Magnetization steps of spins 3/2 on a ring of 9 with third-neighbour bonds

All 9 sites have spin s = 3/2. H = Σ J Sᵢ·Sⱼ over 18 bonds:
J = 1 on the path 1–2–…–9, 1–4, 1–7, 1–9, 2–5, 2–8, 3–6, 3–9, 4–7, 5–8, 6–9
Bound the lowest energy E(S) of each total spin. With M the total Sᶻ, which M are provably the ground state's in H − hM?

Bounds on E(S) are rounded outwards (lower ones down, upper ones up), and the largest ε is rounded up. Gaps, steps and percentages come from the printed numbers.

The polarized state has E(27/2) = 18×2.25 = 40.5. A magnon Σ uᵢS⁻ᵢ lowers this by ε if εuᵢ = Σⱼ J sⱼ(uᵢ − uⱼ). Here Σⱼ J sⱼ is 6 on every site, which leads to ε(ε − 9/2)²(ε³ − (45/2)ε² + 162ε − 2997/8)² = 0. The largest ε is the top root of ε³ − (45/2)ε² + 162ε − 2997/8, just under 10.3191 (2-fold). With each spin split into 2s spins 1/2, magnons are bosons whose hard cores and SᶻSᶻ repulsion (J > 0) only raise the energy, so E(27/2 − k) ≥ 40.5 − 10.3191k, and ε is the saturation field.

For S = 9/2, split H − (11/3)M into solvable pieces and their symmetry images, whose minima add up to a lower bound. S(A) sums the spins on the sites A, and a ⊗ b → c gives the sizes of two spins and of their sum. M′ is a piece's own M:
  (1/3) S(1,4,7)² − M′ is least at spin 1/2: (1/3)×(3/4) − 1×(1/2) = −1/4; likewise S(2,5,8)² and S(3,6,9)²
  (1/3) S(1,3)·S(2,4) − (2/3)M′ is least at 3 ⊗ 3 → 1: (1/3)×(−11) − (2/3)×1 = −13/3 [9 images]
Bonds in several pieces get their full J: 3×1/3 = 1 on 1–2; 2/3 + 1/3 = 1 on 1–4 (and bonds equivalent by symmetry). The pieces' fields total 1 + 4×2/3 = 11/3 on every site. Subtract the squares' s(s+1) terms, 45/4. The sum is −3×1/4 − 9×13/3 − 45/4 = −51, so at M = S, E(S) ≥ −51 + (11/3)S.

A moment bound minimizes ⟨H⟩ requiring only ⟨O†O⟩ ≥ 0 for spin polynomials O of a given degree (at degree 3, scalars and vectors on connected sites), and that S² acts as S(S+1) in the moments used. From degree 2 it also uses two facts about a sector's lowest state: ⟨[H, Sᵢ·Sⱼ×Sₖ]⟩ = 0, and ⟨[O, [H, O]]⟩ ≥ 0 for O = Σ c Sᵢ·Sⱼ. At S = 9/2 the sizes are 4 (<0.1 s), 54 (<0.1 s) and 414 (0.7 s) moments. Certified bounds on E(S), with the pieces retuned for each S:
S | multiplets | magnons ≥ | pieces ≥ | degree 1 ≥ | degree 2 ≥ | degree 3 ≥ | trial ≤
25/2 | 8 | 30.180 | 30.000 | 15.904 | 29.887 | 30.180 | 30.181
23/2 | 36 | 19.861 | 19.500 | 6.349 | 20.066 | 20.418 | 20.596
21/2 | 120 | 9.542 | 9.000 | −2.441 | 11.031 | 11.480 | 11.750
19/2 | 321 | −0.777 | −0.500 | −10.467 | 2.773 | 3.316 | 3.648
17/2 | 720 | −11.096 | −8.834 | −17.728 | −4.709 | −4.084 | −3.707
15/2 | 1392 | −21.415 | −16.500 | −24.226 | −11.412 | −10.724 | −10.314
13/2 | 2352 | −31.734 | −23.000 | −29.958 | −17.329 | −16.605 | −16.170
11/2 | 3501 | −42.053 | −28.834 | −34.927 | −22.456 | −21.725 | −21.275
9/2 | 4600 | −52.372 | −34.500 | −39.131 | −26.789 | −26.080 | −25.629
7/2 | 5300 | −62.691 | −38.167 | −42.571 | −30.325 | −29.663 | −29.226
5/2 | 5256 | −73.011 | −41.250 | −45.246 | −33.062 | −32.459 | −32.073
3/2 | 4269 | −83.330 | −42.750 | −47.157 | −34.996 | −34.451 | −34.168
1/2 | 2400 | −93.649 | −42.750 | −48.303 | −36.115 | −35.553 | −35.512

Relative to the spectrum's width, about 40.5 + 35.512 = 76.012, the worst gaps to the trial energies are 76% for magnons (at S = 1/2), 12% for pieces (at S = 5/2), 19% for degree 1 (at S = 25/2), 1.6% for degree 2 (at S = 11/2) and 0.59% for degree 3 (at S = 9/2).

M = S is lowest wherever its trial energy − hS is below the lower bound − hS′ of every other spin S′. That proves these steps below saturation:
  M = 1/2 between h = 0 and −34.451 + 35.512 = 1.061
  M = 3/2 between h = −34.168 + 35.553 = 1.385 and −32.459 + 34.168 = 1.709
  M = 5/2 between h = −32.073 + 34.451 = 2.378 and −29.663 + 32.073 = 2.41
  M = 17/2 between h = −3.707 + 10.724 = 7.017 and 3.316 + 3.707 = 7.023
  M = 19/2 between h = 3.648 + 4.084 = 7.732 and 11.48 − 3.648 = 7.832
  M = 21/2 between h = 11.75 − 3.316 = 8.434 and 20.418 − 11.75 = 8.668
  M = 23/2 between h = 20.596 − 11.48 = 9.116 and 30.18 − 20.596 = 9.584
  M = 25/2 between h = 30.181 − 20.418 = 9.763 and 40.5 − 30.181 = 10.319
The widest of these, at 1/27 of the full M, spans 10% of the saturation field. The table leaves M = 7/2, 9/2, 11/2, 13/2 and 15/2 undecided.